The critical coupling of a sech-type well

A particle in three dimensions has H = p² − λv, with ħ = 1, v = (1 − t²)³ and t = tanh r. Enclose the coupling λ₁ above which it has a negative level.

Bounds are rounded outwards (lower ones down, upper ones up), and β is rounded up. Gaps and percentages come from the rounded numbers as printed.

The lowest state is an s wave. Let f = rψ, which vanishes at r = 0 and is bounded at zero energy. Let G invert f ↦ −f″; here −(tⁿ)″ = n(1 − t²)((n + 1)tⁿ − (n − 1)tⁿ⁻²). Then 1/λ₁ is the top eigenvalue of the positive Birman–Schwinger operator K = Gv. The trace of K is ∫rv dr = (8/15) ln 2 − 11/60, so λ₁ ≥ 1/((8/15) ln 2 − 11/60) > 5.366.

For f > 0 and g = Kf, −g″ = vf, so Barta's inequality and the Rayleigh quotient of g give inf f/g ≤ λ₁ ≤ ∫vfg/∫vg². Integrals use dr = dt/(1 − t²).

With f = t, vf = t − 3t³ + 3t⁵ − t⁷ and g = (1/90)h, where h = 15t − 10t³ + 3t⁵.
  (15 − 10t² + 3t⁴)(f/g − 6) = 60t² − 18t⁴ = t²(60 − 18t²) ≥ 0
  ∫vfh = 5 − 8 + 38/7 − 16/9 + 3/11 = 640/693
  ∫vh² = 75 − 150 + 145 − 740/9 + 29 − 6 + 3/5 = 512/45
So λ₁ ≥ 6 and λ₁ ≤ 90·(640/693)/(512/45) = 1125/154 < 7.306.

By the trace, K's other eigenvalues are at most (8/15) ln 2 − 11/60 − 154/1125 ≤ 0.05 = β. This f has ∫vf² = 1/3 − 2/5 + 1/7 = 8/105, and Temple's inequality for K gives λ₁ ≥ (∫vfg − β∫vf²)/(∫vg² − β∫vfg) = (64/6237 − 0.05·(8/105))/(128/91125 − 0.05·(64/6237)) = 22635/3128 > 7.236.

So 7.236 ≤ λ₁ ≤ 7.306, a gap of 0.96% of λ₁ itself. Numerically (uncertified) λ₁ ≈ 7.2861. On the same scale the lower bounds 5.366, 6.000 and 7.236 miss it by 26%, 18% and 0.69%, and the upper by 0.27%.